The ground-state spin of Mn₆ as a triangle with a dangling site on each vertex

All 6 sites are Mn³⁺ (s = 2). H = Σ J Sᵢ·Sⱼ over 6 bonds (model values, cm⁻¹):
J = 12 on 1–4, 2–5, 3–6
J = 10 on 1–2, 1–3, 2–3
Without diagonalizing, which total spin from 0 to 12 has the least energy E(S)? M is the total Sᶻ.

Bounds are rounded outwards (lower ones down, upper ones up) unless marked “about”. Differences and the percentage come from the printed bounds.

Lieb–Mattis fails on the loop 1–2–3–1, with its 3 antiferromagnetic bonds. A best collinear state turns 2, 3, 4 down and frustrates 2–3, for an energy −264 + 2×40 = −184 and |M| = 0.

S(A) sums the spins on the sites A, and a ⊗ b → c gives the sizes of two spins and of their sum. In a coupled state Sᵢ acts as gᵢS(A) (projection theorem), with g = 1 at first. Joining A to B adds the energy K times the product S(A)·S(B), where K = Σ J gᵢgⱼ over the bonds between them:
  Align S(1,6) to 4: g = 1/2.
  Align S(3,4) to 4: g = 1/2.
  S₂ with S₅, 2 ⊗ 2 → 0: product (0 − 6 − 6)/2 = −6, K = 12, energy −72.
  S(1,6) with S(3,4), 4 ⊗ 4 → 0: product (0 − 20 − 20)/2 = −20, K = 10×(1/2)×(1/2) + 2×12×(1/2)×(1/2) = 8.5, energy −170.
So min E ≤ −72 − 170 = −242, with S = 0. A matrix-product state certifies E(0) ≤ −263.75. Any sector with a lower bound above that is out.

Split H − 24M into solvable pieces, whose minima add up to a lower bound. M′ is a piece's own M:
  12 S₁·S₄ − 24M′ is least at 2 ⊗ 2 → 1: 12×(−5) − 24×1 = −84; likewise S₂·S₅ and S₃·S₆
  5 S(1,2,3)² is least at spin 0: 5×0 = 0
The pieces' fields total 24 on every site. Subtract the squares' s(s+1) terms, 90. The sum is −3×84 − 90 = −342, so at M = S, E(S) ≥ −342 + 24S. That reaches −263.75 at S ≈ 3.26, and excludes S ≥ 4.

A moment bound minimizes ⟨H⟩ requiring only ⟨O†O⟩ ≥ 0 for spin polynomials O of a given degree (at degree 3, scalars and vectors on connected sites), and that S² acts as S(S+1) in the moments used. Optimality adds two facts about a sector's lowest state: ⟨[H, Sᵢ·Sⱼ×Sₖ]⟩ = 0, and ⟨[O, [H, O]]⟩ ≥ 0 for O = Σ c Sᵢ·Sⱼ. Certified bounds on E(S) (costs are for S = 0), with a dash where one wasn't run:
S | multiplets | degree 1 (4 moments, <0.1 s) ≥ | degree 2 (30, <0.1 s) ≥ | + optimality (30, <0.1 s) ≥ | + degree 3 (71, 0.1 s) ≥ | trial ≤
0 | 65 | −306.01 | −267.86 | −266.63 | −263.94 | −263.75
1 | 180 | −301.97 | −263.68 | −262.47 | −259.86 | −256.23
2 | 260 | −293.67 | −254.82 | – | – | –
3 | 295 | −280.65 | −240.49 | – | – | –
The spins not listed are already excluded.

Degree 1 removes none; degree 2 removes S = 1, 2 and 3. E(0) is enclosed to 0.19 cm⁻¹ (0.072% of 263.75). So the ground state has S = 0, as the collinear state suggests. The lowest level of another spin lies between −259.86 + 263.75 = 3.89 and −256.23 + 263.94 = 7.71 cm⁻¹ higher. In H − hM, no higher spin crosses before h = 3.89 cm⁻¹, about 4.2 T at g = 2 (0.9337 cm⁻¹ per tesla).

Uncertified, symmetrized ⟨Sᵢ·Sⱼ⟩ at S = 0 in the last relaxation (trial state in brackets), for one bond of each symmetry class: −2.12 (−2.12) on 1–2, −5.56 (−5.56) on 1–4.